Lattice gas on a chain with the infinite-range repulsion 81(2/3)ʳ, altered at short range

Each site of an infinite chain holds at most one classical particle, and every pair at distance r costs V(r) = 81(2/3)ʳ, except that V(2) = 24. Bound the least energy per site, E₀, over all configurations of density θ = 1/5, 3/7, 4/9 or 1/2.

Bounds, including those on the terms of a sum, are rounded outwards (lower ones down, upper ones up) after allowing for numerical error, so even a round value can move by one in the last place. Gaps come from the printed bounds.

Number the particles along the chain. The distance from one to its k-th successor is an integer with mean k/θ. If a potential U is convex, Jensen's inequality says that it costs least when that distance takes only the two nearest integers. Summing over k gives Hubbard's lower bound.

Here V = 54, 24, 24, 16, 32/3, 64/9, … is not convex, as its second difference is −8 at r = 3. The greatest convex U below V differs from it in U(3) = 176/9 and U(4) = 136/9.

Another bound treats distances below R exactly, by a linear program over the frequencies of R-site windows. The positive tail can be dropped, or kept as a convex potential by extending it linearly inwards. For R = 3 the extension is 40 and 32 at r = 1 and 2, which leaves 14 and −8 for the windows. Hubbard's bound on the convex part is then added to theirs.

At θ = 1/5, k = 1 costs at least U(5) ≥ 10.6666 per particle. Each further step in k adds 5 to the distances, and all those terms add at least 1.6176. The sum, times θ, gives E₀ ≥ 2.4568. Particles at ⌊k/θ⌋ repeat 10000 and have just these distances, at all of which U = V, so they are a ground state, and the same series, rounded up, gives E₀ ≤ 2.4569.

At θ = 3/7, k = 1 to 3 cost at least (2U(2) + U(3))/3 ≥ 22.5185, (U(4) + 2U(5))/3 ≥ 12.1481 and U(7) ≥ 4.7407 per particle. Each further 3 in k adds 7 to the distances, and all those terms add at least 3.0576. The sum, times θ, gives E₀ ≥ 18.199. The most even pattern, 1010100 repeated, has E ≤ 18.962. Repeating 10101010101000 does better, with E ≤ 18.878. So Hubbard's bound leaves a gap of 3.6% of that energy. The table gives the lower bounds from windows, with their gaps.

R | tail dropped | tail kept
3 | 6.857 (64%) | 17.818 (5.6%)
6 | 14.285 (24%) | 18.643 (1.2%)
8 | 16.825 (11%) | 18.813 (0.34%)
10 | 17.954 (4.9%) | 18.863 (0.079%)

So 18.863 ≤ E₀ ≤ 18.878.

At θ = 4/9, k = 1 to 4 cost at least (3U(2) + U(3))/4 ≥ 22.8888, (U(4) + U(5))/2 ≥ 12.8888, (U(6) + 3U(7))/4 ≥ 5.3333 and U(9) ≥ 2.1069 per particle. Each further 4 in k adds 9 to the distances, and all those terms add at least 1.4361. The sum, times θ, gives E₀ ≥ 19.846. The most even pattern, 101010100 repeated, has E ≤ 20.538. Domains that repeat 10101010101000 on 7/18 and 10101010100 on 11/18 of the chain do better, with E ≤ 20.528. So Hubbard's bound leaves a gap of 3.3%.

R | tail dropped | tail kept
3 | 8.000 (61%) | 19.648 (4.3%)
6 | 15.555 (24%) | 20.290 (1.2%)
8 | 18.320 (11%) | 20.422 (0.52%)
10 | 19.550 (4.8%) | 20.500 (0.14%)

So 20.500 ≤ E₀ ≤ 20.528.

At θ = 1/2, k = 1 costs at least U(2) = 24 per particle. Each further step in k adds 2 to the distances, and all those terms add at least 27.911. The sum, times θ, gives E₀ ≥ 25.955. The most even pattern, 10 repeated, has E ≤ 26.401. No period of up to 18 sites does better. So Hubbard's bound leaves a gap of 1.7%.

R | tail dropped | tail kept
3 | 12.000 (55%) | 26.399 (0.0076%)
6 | 19.999 (24%) | 26.399 (0.0076%)
8 | 23.555 (11%) | 26.399 (0.0076%)
10 | 25.135 (4.8%) | 26.399 (0.0076%)

So 26.399 ≤ E₀ ≤ 26.401.

The linear programs took 0.5 s.